Laser alignment of diiodosilane at 10 GW/cm²

Treat diiodosilane (SMILES I[SiH2]I) as a rigid rotor with polarizabilities 19.8, 13.47 and 11.82 Å³ along its principal axes of inertia a, b and c (B3LYP/def2-SVPD), in a linearly polarized, nonresonant laser. With no angular momentum about the polarization, a state is a function of the polarization's direction n = (x, y, z) in that frame. In GHz, with L = −i n×∇ on the unit sphere, rounded rotational constants, a coupling of 0.3163 per Å³·GW/cm² and an isotropic shift dropped,

H = 8.651 L_x² + 0.4703 L_y² + 0.4484 L_z² − 25.2x² − 5.2y².

Ignoring nuclear spin, bound the ground level E, the distance δ to the lowest level that is odd under n → −n, and the alignment ⟨x²⟩. All claims are about this model, not about experiment.

Bounds, including derived ones, are rounded outwards (lower ones down, upper ones up). Percentages come from the printed numbers.

Write X = x², Y = y² and Z = z², so that X + Y + Z = 1. Since ‖(iL_x − w·yz)ψ‖² ≥ 0, L_x² ≥ w(Z − Y) − w²YZ for any real w, and cyclically for the other axes. The choices w = (−0.187, 6.54, −6.35) give

8.651 L_x² ≥ −1.617737(Z − Y) − 0.302516819YZ,
0.4703 L_y² ≥ 3.075762(X − Z) − 20.11548348ZX,
0.4484 L_z² ≥ −2.84734(Y − X) − 18.080609XY,

so H ≥ U ≈ −19.2769X − 6.4296Y − 4.6935Z − 0.3025YZ − 20.1155ZX − 18.0806XY. A quadratic on a triangle is lowest at a corner, or at a stationary point of an edge or of the inside. The corners give −19.2769, −6.4296 and −4.6935, and the stationary points −19.6573 at (0.862, 0, 0.138), −19.6556 at (0.855, 0.145, 0) and −19.6578 at (0.86, 0.048, 0.092). Hence E ≥ −19.658, where the potential alone gives −25.2.

The table shows what each square is worth, with the other w's optimized again. If the w's add to zero, U is the local energy of the exponential of a quadratic form, as in Barta's method. Slack is the distance to the best upper bound below, −19.236906385, relative to the zero-point energy 5.96.

choice | bound | slack
all three free | −19.658 | 7.1%
sum zero: (−0.187, 6.5, −6.313) | −19.659 | 7.1%
without 8.651 L_x² | −19.668 | 7.2%
without 0.4703 L_y² | −21.31 | 35%
without 0.4484 L_z² | −21.15 | 32%

Here the third free parameter gains almost nothing over Barta's form.

From above, |x|⁶ has ⟨x²⟩ = 13/15 and energy 0.9187·36/11 − 25.2·13/15 − 5.2/15, so E ≤ −19.180, too high by 0.95% of the zero-point energy. To converge, keep the spherical harmonics of one parity up to degree J (Ritz's upper bound), and among the rest replace the potential by −25.2. That lowers H and leaves only degree J + 2 coupled, while higher degrees lie above 0.4484(J + 4)(J + 5) − 25.2.

J (even, odd) | E | odd level | δ | time
0, 1 | [−26, −10] | [−23.8, −15.2] | [−14, 11] | 10 ms
2, 3 | [−21.7, −17.6] | [−20.0, −18.7] | [−2.4, 3.0] | 10 ms
4, 5 | [−19.37, −19.09] | [−19.255, −19.205] | [−0.17, 0.17] | 10 ms
6, 7 | [−19.2392, −19.2315] | [−19.23664, −19.23565] | [−0.0052, 0.0036] | 20 ms
8, 9 | [−19.23693, −19.23682] | [−19.2364019, −19.2363922] | [0.00041, 0.00054] | 30 ms
10, 11 | [−19.23690650, −19.23690573] | [−19.236400247, −19.236400193] | [0.00050548, 0.00050631] | 50 ms
12, 13 | [−19.236906388, −19.236906383] | [−19.236400240, −19.236400238] | [0.000506143, 0.000506150] | 70 ms
14, 15 | [−19.236906387, −19.236906385] | [−19.236400241, −19.236400238] | [0.000506144, 0.000506149] | 100 ms

This passes the three squares at J = 4. Without the laser δ would be 0.9187, so it is now 0.00055 of that. E is concave in the coefficient 25.2 of −x², with slope −⟨x²⟩. It is at least −18.98004 at 24.9 and −19.49407 at 25.5, and at most −19.2369 midway. So (−18.98004 + 19.2369)/0.3 ≤ ⟨x²⟩ ≤ (−19.2369 + 19.49407)/0.3, and the a axis of diiodosilane has 0.8562 ≤ ⟨x²⟩ ≤ 0.8573. The last Ritz state has means (0.857, 0.073, 0.071) for (X, Y, Z), uncertified.

Gaps and ratios use the printed bounds unless stated. Intermediate decimals and uncertified values are each rounded from full precision.